Proving Temple's hypothesis for ¹Σg⁺, ³Σu⁺ and ¹Σu⁺ in H₆⁴⁺ (line, R = 2 bohr)

Two electrons move in the continuum around fixed nuclei: H(1), H(2), H(3), H(4), H(5) and H(6) lie on a line in that order, with spacing R, where R = 2. In atomic units Ĥ = h₁ + h₂ + 1/r₁₂, with h = −∇²/2 − 1/r_H(1) − 1/r_H(2) − 1/r_H(3) − 1/r_H(4) − 1/r_H(5) − 1/r_H(6). Energies omit the nuclear repulsion, 5·1/2 + 4·1/4 + 3·1/6 + 2·1/8 + 1/10 = 4.35. The point group is D∞h, of whose rotations about the z axis only multiples of 45° are used to sort the states. In each of the sectors ¹Σg⁺ (totally symmetric), ³Σu⁺ (transforming like z) and ¹Σu⁺, the levels are E₀ ≤ E₁ ≤ …, with each multiplet counted once. How much repulsion must a bound on E₁ keep for Temple's inequality to bound E₀?

Bounds are rounded outwards (lower ones and ρ down, upper ones up). Gaps and widths come from the printed numbers, and the gaps are rounded up.

For a normalized ψ of K symmetrized correlated Gaussians, λ = ⟨Ĥ⟩ is an upper bound and r = (Ĥ − λ)ψ is the residual. If λ < ρ ≤ E₁, then (Ĥ − E₀)(Ĥ − ρ) ≥ 0, which gives Temple's E₀ ≥ λ − ‖r‖²/(ρ − λ). Even with half its kinetic energy, h is certified to stay above −3.4. So with T the electrons' kinetic energy and any s > 0, Ĥ + c ≥ (T + s)/2 for c = 6.8 + s/2. Dividing the product by Ĥ + c discounts the residual's short wavelengths, and gives the weighted bound E₀ ≥ λ − μ(ρ + c)/(ρ − λ) for a certified μ ≥ 2⟨r|(T + s)⁻¹|r⟩. Both norms are rounded up far enough to cover the rounding of λ.

The states of h below −0.94 are counted by the eigenvalues above 1 of its Birman–Schwinger kernel. Expanding that in 1224 Sturmians, with a bound on the rest, shows that eigenvalue number 17 is at most 0.992, so there are only 16: 4×σg + 4×σu + 2×πu + πg + δg. Gaussian orbitals |i⟩ approximate those, and 2×πu + 3×σg + πg + 2×σu more allow for correlation. Bounds on their residuals prove h ≥ Σ eᵢ|i⟩⟨i| − 0.94(1 − P), where P projects on all 27. These are the main ones used below, with their radius about the centre of charge, their mean inverse distance from each kind of centre (which shows where they sit) and their e:

orbital | √⟨r²⟩ | ⟨1/r_H(1)⟩ | ⟨1/r_H(2)⟩ | ⟨1/r_H(3)⟩ | e
1σg | 1.95 | 0.22 | 0.43 | 0.78 | −2.2659
1σu | 2.94 | 0.29 | 0.59 | 0.51 | −2.0860
2σg | 3.53 | 0.38 | 0.55 | 0.43 | −1.8858
2σu | 3.82 | 0.44 | 0.39 | 0.51 | −1.6673
3σg | 4.6 | 0.52 | 0.40 | 0.31 | −1.4057
3σu | 4.3 | 0.43 | 0.46 | 0.44 | −1.2423
4σg | 3.5 | 0.19 | 0.27 | 0.37 | −1.1636

Without repulsion a configuration has its bare energy, the sum of its e. A state with an electron outside P is only known to lie above −2.2659 − 0.94 = −3.2059, a ceiling on every bound from these orbitals. Bazley's projection restores part of the repulsion: by Cauchy–Schwarz, 1/r₁₂ is at least the operator that is (Q r₁₂ Q)⁻¹ on a set Q of configurations and 0 elsewhere, so that replacement lowers every level. A bound is set either by an eigenvalue of the matrix inside Q or by something left outside. Q starts from the lowest two configurations. Each later step adds the lowest one outside if that holds the bound down, and otherwise the one that gains most at that step. The first few give a certificate: with their bare energies D on a diagonal and a rounded matrix M ≥ Q r₁₂ Q, completing squares in D + M⁻¹ − x leaves as many negative ones as there are eigenvalues below x. That is done with the exact M⁻¹ and shown rounded, without terms under 0.0005, and rounding M and x can leave it a little below the table's row for the same configurations. The conclusions use each table's last row, and not these short certificates. Each table also shows how far below λ the two bounds on E₀ fall with that ρ, rounded up.

¹Σg⁺ has 7·8/2 (σg⊗σg) + 6·7/2 (σu⊗σu) + 4·5/2 (πu⊗πu) + 2·3/2 (πg⊗πg) + 1·2/2 (δg⊗δg) = 63 configurations. With K = 256 (120 s), λ = −4.113058, ‖r‖² = 0.0225, s = 1, c = 7.3 and μ = 8.91×10⁻⁶.

added to Q | its bare energy | ρ set by | ρ | ρ − λ | Temple gap | weighted gap
nothing |  | (1σu)² | −4.172 | −0.058942 | no bound | no bound
(1σg)² | −2.2659 − 2.2659 = −4.5318 | 1σg 2σg | −4.152 | −0.038942 | no bound | no bound
(1σu)² | −2.0860 − 2.0860 = −4.1720 | Q's matrix | −4.129 | −0.015942 | no bound | no bound
1σg 2σg | −2.2659 − 1.8858 = −4.1517 | Q's matrix | −3.871 | 0.242058 | 0.0930 | 0.000127
1σu 2σu | −2.0860 − 1.6673 = −3.7533 | Q's matrix | −3.861 | 0.252058 | 0.0893 | 0.000122
(2σg)² | −1.8858 − 1.8858 = −3.7716 | Q's matrix | −3.856 | 0.257058 | 0.0876 | 0.000120
1σg 4σg | −2.2659 − 1.1636 = −3.4295 | Q's matrix | −3.853 | 0.260058 | 0.0866 | 0.000119
all 63 |  | Q's matrix | −3.836 | 0.277058 | 0.0813 | 0.000112

In this order it takes three configurations to lift ρ above λ. For the first three, with x = −3.874:

rows of M | rows of M⁻¹, to four decimals | diagonal of D + M⁻¹ − x
2.46  −0.81  0.78 | 0.4555  0.0764  −0.0751 | −0.2023
−0.81  3.61  −1.24 | 0.0764  0.3286  0.1002 | 0.0306
0.78  −1.24  3.47 | −0.0751  0.1002  0.3409 | 0.0632

The quadratic form is about −0.202(v₁ − 0.378v₂ + 0.371v₃)² + 0.0910(v₃ + 0.790v₂)² + 0.0027v₂². Outside Q nothing is below (2σg)² at −3.7716, so E₁ ≥ −3.874, against the table's −3.871.

³Σu⁺ has 7·6 (σg⊗σu) + 4·2 (πu⊗πg) = 50 configurations. With K = 256 (120 s), λ = −4.0813041, ‖r‖² = 0.0180, s = 1, c = 7.3 and μ = 6.00×10⁻⁶.

added to Q | its bare energy | ρ set by | ρ | ρ − λ | Temple gap | weighted gap
nothing |  | 1σu 2σg | −3.972 | 0.1093041 | 0.165 | 0.0001827
1σg 1σu | −2.2659 − 2.0860 = −4.3519 | 1σu 2σg | −3.972 | 0.1093041 | 0.165 | 0.0001827
1σu 2σg | −2.0860 − 1.8858 = −3.9718 | 1σg 2σu | −3.934 | 0.1473041 | 0.123 | 0.0001372
1σg 2σu | −2.2659 − 1.6673 = −3.9332 | Q's matrix | −3.751 | 0.3303041 | 0.0545 | 0.0000645
2σg 2σu | −1.8858 − 1.6673 = −3.5531 | Q's matrix | −3.738 | 0.3433041 | 0.0525 | 0.0000623
1σu 3σg | −2.0860 − 1.4057 = −3.4917 | Q's matrix | −3.735 | 0.3463041 | 0.0520 | 0.0000618
2σu 3σg | −1.6673 − 1.4057 = −3.0730 | Q's matrix | −3.732 | 0.3493041 | 0.0516 | 0.0000613
all 50 |  | Q's matrix | −3.728 | 0.3533041 | 0.0510 | 0.0000607

Dropping the repulsion already gives ρ > λ. For the first three, with x = −3.752:

rows of M | rows of M⁻¹, to four decimals | diagonal of D + M⁻¹ − x
3.98  −1.21  0.67 | 0.2756  0.0605  −0.0355 | −0.3243
−1.21  5.07  −0.76 | 0.0605  0.2164  0.0317 | −0.0034
0.67  −0.76  3.91 | −0.0355  0.0317  0.2680 | 0.0868

The quadratic form is about −0.324(v₁ − 0.186v₂ + 0.109v₃)² + 0.0907(v₃ + 0.277v₂)² + 0.0009v₂². Outside Q nothing is below 2σg 2σu at −3.5531, so E₁ ≥ −3.752, against the table's −3.751.

¹Σu⁺ has 7·6 (σg⊗σu) + 4·2 (πu⊗πg) = 50 configurations. With K = 256 (120 s), λ = −3.909055, ‖r‖² = 0.0263, s = 1, c = 7.3 and μ = 1.26×10⁻⁵.

added to Q | its bare energy | ρ set by | ρ | ρ − λ | Temple gap | weighted gap
nothing |  | 1σu 2σg | −3.972 | −0.062945 | no bound | no bound
1σg 1σu | −2.2659 − 2.0860 = −4.3519 | 1σg 2σu | −3.934 | −0.024945 | no bound | no bound
1σu 2σg | −2.0860 − 1.8858 = −3.9718 | Q's matrix | −3.930 | −0.020945 | no bound | no bound
1σg 2σu | −2.2659 − 1.6673 = −3.9332 | Q's matrix | −3.650 | 0.259055 | 0.102 | 0.000178
1σu 3σg | −2.0860 − 1.4057 = −3.4917 | Q's matrix | −3.638 | 0.271055 | 0.0971 | 0.000171
2σg 3σu | −1.8858 − 1.2423 = −3.1281 | Q's matrix | −3.634 | 0.275055 | 0.0957 | 0.000168
2σg 2σu | −1.8858 − 1.6673 = −3.5531 | Q's matrix | −3.631 | 0.278055 | 0.0946 | 0.000167
all 50 |  | Q's matrix | −3.615 | 0.294055 | 0.0895 | 0.000158

In this order it takes three configurations to lift ρ above λ. For the first three, with x = −3.651:

rows of M | rows of M⁻¹, to four decimals | diagonal of D + M⁻¹ − x
2.36  −0.54  0.90 | 0.4729  0.0506  −0.0986 | −0.2280
−0.54  2.90  −1.10 | 0.0506  0.3934  0.1032 | 0.0726
0.90  −1.10  3.75 | −0.0986  0.1032  0.3206 | 0.0384

The quadratic form is about −0.228(v₁ − 0.222v₂ + 0.433v₃)² + 0.0839(v₂ + 0.970v₃)² + 0.0023v₃². Outside Q nothing is below 2σg 2σu at −3.5531, so E₁ ≥ −3.651, against the table's −3.650.

Below, E₀ is enclosed by λ and the smallest gap. Separate Ritz calculations bound E₁ from above. The width of E₀'s enclosure is given relative to the ionization energy (the ion's ground energy, from a separate trial function, less this level's upper bound: −2.264 + 4.113 = 1.849 for ¹Σg⁺, −2.264 + 4.081 = 1.817 for ³Σu⁺, −2.264 + 3.909 = 1.645 for ¹Σu⁺).

sector | leading configurations of E₀ → E₁ (uncertified) | E₀ | width | E₁ | E₁ − E₀
¹Σg⁺ | (1σg)² (69%) → (1σu)² (37%) | [−4.113170, −4.113058] | 0.0061% | [−3.836, −3.816] | [0.277, 0.298]
³Σu⁺ | 1σg 1σu (93%) → 1σu 2σg (83%) | [−4.0813648, −4.0813041] | 0.0033% | [−3.728, −3.719] | [0.353, 0.363]
¹Σu⁺ | 1σg 1σu (72%) → 1σu 2σg (34%) | [−3.909213, −3.909055] | 0.0096% | [−3.615, −3.589] | [0.294, 0.321]

The lowest triplet is ³Σu⁺, as the same methods give ³Σg⁺ ≥ −3.8738, ³Πu ≥ −3.3473, ³Πg ≥ −3.2555 and at least −3.2059 in every other sector.